Sum-rule bounds on the π polarizability of [NH₂CHCHCHCHCHCHNH₂]⁺

C₆H₁₀N₂⁺ is the planar all-trans zigzag NH₂–CH–CH–CH–CH–CH–CH–NH₂, numbered 1 to 8 in that order. Its chain bonds lie in the yz plane at ±30° to +y, with the even atoms towards +z, and all its angles are 120°. Its bonds, and their symmetric copies, are N1–C2 = 1.34, C2–C3 = 1.40, C3–C4 = 1.41, C4–C5 = 1.40, N–H = 1.01 and C–H = 1.09 Å. Ĥ is the Coulomb Hamiltonian of 9 π electrons (50 more are frozen) in 8 orbitals: π₁² π₂² π₃² π₄² π₅¹ of Hartree–Fock (ROHF) in cc-pVDZ, and the 3 virtual π combinations closest to the STO-3G space. Its rounded integrals define a finite-basis problem, not the continuum one. Energies are in Eh, with totals counted from E(ROHF) = −341.712 Eh. The spin-averaged Fock levels are π₁ −0.671 (24% each on N1 and N8), π₂ −0.664 (30% each on N1 and N8), π₃ −0.574 (23% each on C4 and C5), π₄ −0.474 (28% each on C3 and C6), π₅ −0.255 (20% each on C4 and C5), π₆ 0.043 (25% each on C2 and C7), π₇ 0.169 (24% each on C2 and C7) and π₈ 0.259 (25% each on C4 and C5). Percentages are uncertified weights of orbitals on atoms and, below, of vectors in excitations i → a of the ROHF determinant (only the largest are listed).

ψ is the lowest of 1176 ²Au states (in C₂h). An excited state n, at ω above it, has strength s = |⟨n|Y|ψ⟩|², where Y sums the electrons' coordinates. Bound α_yy = 2Σs/ω, and likewise α_zz, in atomic units, from the sums m_k = Σsωᵏ, which are expectation values in ψ, and a sharp floor under ω. Bounds are rounded outwards. Widths are taken from the printed bounds; other table entries, intermediate steps and diagnostics use unrounded values.

Y takes ψ into 1176 excited ²Bg states, as 41% π₄ → π₅ and 37% π₅ → π₆. The lowest (85% π₄ → π₅) has ω ≥ Δ = 0.101. Both ψ and Δ come from an untimed diagonalization, and are then verified. The sums are m₀ = 22.3704, m₁ = 3.32685, m₂ = 0.624572 and m₃ = 0.184026. Putting every ω at Δ gives Unsöld's α_yy ≤ 2m₀/Δ = 44.741/0.101 ≈ 443. The mean is a₁ = m₁/m₀ = 0.14872, so by convexity α_yy ≥ 44.741/0.14872 ≈ 300. With the variance b₁² = m₂/m₀ − a₁² ≈ 0.005803, the worst case is a 2×2 matrix with elements a₁, b₁ and a* that has one level at Δ. That needs a* = 0.101 + 0.005803/(0.14872 − 0.101) ≈ 0.2226, so α_yy ≤ 44.741/(0.14872 − 0.005803/0.2226) ≈ 365. From m₃ the true element is a₂ ≈ 0.5534, and 44.741/(0.14872 − 0.005803/0.5534) ≈ 323 is a lower bound again. In general the sums through m_2k fix k Lanczos steps, and α_yy = 2m₀/(a₁ − b₁²/(a₂ − b₂²/…)). As the derivatives of 1/ω alternate in sign, this is too low when cut off after a_k (Gauss), and too high when closed by the a* that puts a pole at Δ (Radau):
k | a_k | b_k | a* | α_yy ≥ | ≤ | width/middle
1 | 0.1487 | 0.07618 | 0.2226 | 300 | 365 | 20%
2 | 0.5534 | 0.2884 | 0.3525 | 323 | 344 | 6.3%
3 | 0.7982 | 0.4296 | 0.5151 | 329.4 | 337.0 | 2.3%
4 | 0.8487 | 0.4856 | 0.8079 | 332.4 | 335.8 | 1.0%
5 | 1.160 | 0.6189 | 1.189 | 334.1 | 335.6 | 0.45%
6 | 1.734 | 0.8374 | 1.387 | 334.93 | 335.46 | 0.16%
7 | 2.106 | 1.037 | 1.597 | 335.21 | 335.43 | 0.066%
8 | 2.310 | 1.034 | 1.600 | 335.331 | 335.419 | 0.026%

The 8 steps take 16 ms. At k = 2, Gauss puts the rounded strengths 21.65 at 0.135 and 0.72 at 0.567, and Radau 11.72 at 0.101, 10.42 at 0.189 and 0.23 at 0.765. The uncertified spectrum's main lines are 7.93 at 0.101 (85% π₄ → π₅), 13.4 at 0.154 (79% π₅ → π₆) and 0.298 at 0.395 (32% π₄ → π₇). Radau's pole at Δ gives 68% of its bound, and the real level 47% of α_yy. The upper side has 39% of the unrounded slack. The oscillator strengths sum to 2m₁ = 6.65, against 9 active electrons.

Z takes ψ into 1176 excited ²Bg states, as 20% π₂ → π₇, 17% π₁ → π₈ and 16% π₃ → π₈. The lowest (85% π₄ → π₅) has ω ≥ Δ = 0.101. Here m₀ = 2.267, so α_zz ≤ 4.534/0.101 ≈ 44.9, and then:
k | a_k | b_k | a* | α_zz ≥ | ≤ | width/middle
1 | 0.4971 | 0.1756 | 0.1789 | 9.12 | 13.97 | 42%
2 | 0.4395 | 0.3264 | 0.5097 | 10.6 | 12.5 | 16%
3 | 0.7568 | 0.3617 | 0.6307 | 11.51 | 12.21 | 5.9%
4 | 0.9544 | 0.4374 | 0.6920 | 11.87 | 12.13 | 2.2%
5 | 1.134 | 0.6317 | 1.005 | 11.99 | 12.11 | 1.0%
6 | 1.633 | 0.7110 | 0.9061 | 12.044 | 12.089 | 0.37%

By each table's last row, the difference α_yy − α_zz lies in [323.242, 323.375], and its sign is settled at k = 1. At a frequency ν < 0.101, 2/ω becomes 1/(ω − ν) + 1/(ω + ν). At k = 8, the ν² coefficient of α_yy lies in [22477, 22583], and α_yy(ν) in:
ν | k = 1 | k = 2 | k = 8
0.03 | [313, 397] | [340, 369] | [357.10, 357.33]
0.061 | [361, 550] | [406, 490] | [455.1, 456.9]
0.091 | [480, 1743] | [592, 1378] | [1011, 1096]

Changing C4–C5 from 1.40 Å, with new orbitals:
C4–C5 | Δ | m₀ | a₁ | b₁ | α_yy at k = 1 | at k = 8
1.20 Å | 0.083 | 22.54 | 0.1448 | 0.0922 | [311, 425] | [392.49, 392.75]
1.50 Å | 0.108 | 22.79 | 0.1473 | 0.0750 | [309, 365] | [337.786, 337.879]
1.70 Å | 0.112 | 24.40 | 0.1403 | 0.0808 | [347, 403] | [389.923, 389.996]

So α_yy is lower at 1.40 Å than at any other value shown.